Young-diagram inequalities for the SU(4) twisted AB₂ chain

For each n ∈ ℤ, the sites aₙ, bₙ and cₙ have four states (colours), P swaps two sites, and

H = Σₙ [P(aₙ, bₙ) + P(cₙ, aₙ₊₁) + 2 [P(aₙ, cₙ) + P(bₙ, aₙ₊₁)]].

Bound the ground-state energy per cell, e, in exact rationals.

Bounds and percentage ranges are rounded outwards (lower ends down, upper ends up), but values after ≈ are rounded to the nearest. The gap and percentages come from the printed bounds.

Averaged over n, let x = ⟨P(aₙ, bₙ) + P(cₙ, aₙ₊₁)⟩/2 and y = ⟨P(aₙ, cₙ) + P(bₙ, aₙ₊₁)⟩/2, so that e = 2x + 4y. A block here is two groups of sites, with one coupling inside each and one between them. The sum P(A) of all swaps in a group equals Σ(column − row) over the boxes of its Young diagram, which has at most four rows and is written by row lengths. The swaps across are P(A; B) = P(A ∪ B) − P(A) − P(B), and α⊗β → γ gives the diagrams of A, B and A ∪ B. A block's lowest level, averaged over its images under the lattice's symmetries, is a linear inequality on the means, and a linear program combines these.

Single bonds give x ≥ −1 and y ≥ −1, so e ≥ −2 − 4 = −6. Such blocks of three or four gain nothing in x and y alone.

Blocks of five sites:
- P(b₁, c₁, b₂, c₂; a₂) is least for [211]⊗[1] → [2111], at −5 + 2 = −3, so x + y ≥ −3/2 (the last optimum had −2).
Then e = 2(x + y) + 2y ≥ −3 − 2 = −5. An optimal point is x = −1/2, y = −1. Such blocks of six gain nothing in x and y alone.

Bring in the uncoupled p = ⟨P(aₙ, aₙ₊₁)⟩, q = ⟨P(bₙ, cₙ₊₁)⟩ and r = ⟨P(aₙ, cₙ₊₁) + P(bₙ, aₙ₊₂)⟩/2, which must cancel in the end:
- P(a₁, b₁, c₁, b₂, c₂; a₂) is least for [221]⊗[1] → [2211], at −5 + 2 = −3, tied with [311]⊗[1] → [3111], so 2x + 2y + p ≥ −3.
- 3P(a₁, a₂, c₂; b₁) − P(a₁, a₂, c₂) is least for [111]⊗[1] → [1111], at 3(−6 + 3) − (−3) = −6, tied with [21]⊗[1] → [211] and [3]⊗[1] → [31], so 3x + 2y − p + 3q − r ≥ −6.
- 2P(b₁, c₁, c₂; a₁, a₂) − P(a₁, a₂) is least for [111]⊗[2] → [2111], at 2(−5 + 3 − 1) − 1 = −7, tied with [21]⊗[11] → [2111] and [21]⊗[2] → [221], so 4x + 6y − p + 2r ≥ −7.
- 2P(b₁, c₂; a₂) − P(b₁, c₂) is least for [11]⊗[1] → [111], at 2(−3 + 1) − (−1) = −3, tied with [2]⊗[1] → [21], so 4y − q ≥ −3.
Then e = (2/3)(x + y) + (1/4)(2x + 2y + p) + (1/6)(3x + 2y − p + 3q − r) + (1/12)(4x + 6y − p + 2r) + (1/2)(4y − q) ≥ −1 − 3/4 − 1 − 7/12 − 3/2 = −29/6 ≈ −4.8333. An optimal point is x = −7/12, y = −11/12, p = 0, q = −2/3, r = 5/12.

All two-group blocks of up to six among seven consecutive sites (ordered a₁, b₁, c₁, a₂, …), with 12 unknowns, give e ≥ −4.7463 from 8 inequalities, a separate certificate that is not printed. The uncoupled p, q and r were picked with hindsight, by trying subsets of the means in this program's certificate.

From above, take products of antisymmetrized blocks. A swap is −1 inside one, and between blocks its mean is the chance of equal colours. Periods of 1, 2, 3 and 4 cells were searched.
- Single sites, repeated every cell: give colour 1 to a₁ and colour 2 to b₁, c₁. Then x = 0 and y = 0, so e ≤ 0.
- Pairs, repeated every four cells: antisymmetrize a₁c₁ in colours {1, 2}, b₁a₂ in colours {3, 4}, a₃c₃ in colours {2, 3} and b₃a₄ in colours {1, 4}; give colour 1 to b₂, c₂ and colour 3 to b₄, c₄. Then x = 0 and y = (−4×1 + 4×0)/8 = −1/2, so e ≤ −2.
- Up to four sites, repeated every two cells: antisymmetrize b₁a₂c₂ in colours {1, 2, 3} and b₂a₃c₃ in colours {1, 2, 4}. Then x = 2/9 and y = −1, so e ≤ −32/9 ≈ −3.5556.

Numerically, weighted clusters of 8 sites certify e ≥ −4.437 (0.7 s for the best cluster tried), and a matrix-product state of bond dimension 32 certifies e ≤ −4.074 (9 s). The gap between the rational bounds −4.7463 (from all two-group blocks) and −32/9 is 1.19, about 21% of the best upper bound's depth below the infinite-temperature energy of 1.5. By the numerical bounds, the rational lower bound's own error is 25 to 57% of that gap.

The matrix-product state has x = −0.265, y = −0.886, p = 0.141, q = −0.636 and r = 0.376 (uncertified). Its excess over −29/6, which includes its own error, is the sum of each inequality's slack times its multiplier:

inequality | slack | multiplier | product
x + y ≥ −3/2 | 0.349 | 2/3 | 0.233
2x + 2y + p ≥ −3 | 0.839 | 1/4 | 0.210
3x + 2y − p + 3q − r ≥ −6 | 1.008 | 1/6 | 0.168
4x + 6y − p + 2r ≥ −7 | 1.235 | 1/12 | 0.103
4y − q ≥ −3 | 0.092 | 1/2 | 0.046

These products, from the rounded means, add up to 0.760.

With coupling J on the y bonds, e = 2x + 2Jy. Leaving out the uncoupled pairs, the inequalities above give:

J | optimal x, y | e ≥
0 to 1 | −1, −1/2 | −2 − J
1 to 4 | −1/2, −1 | −1 − 2J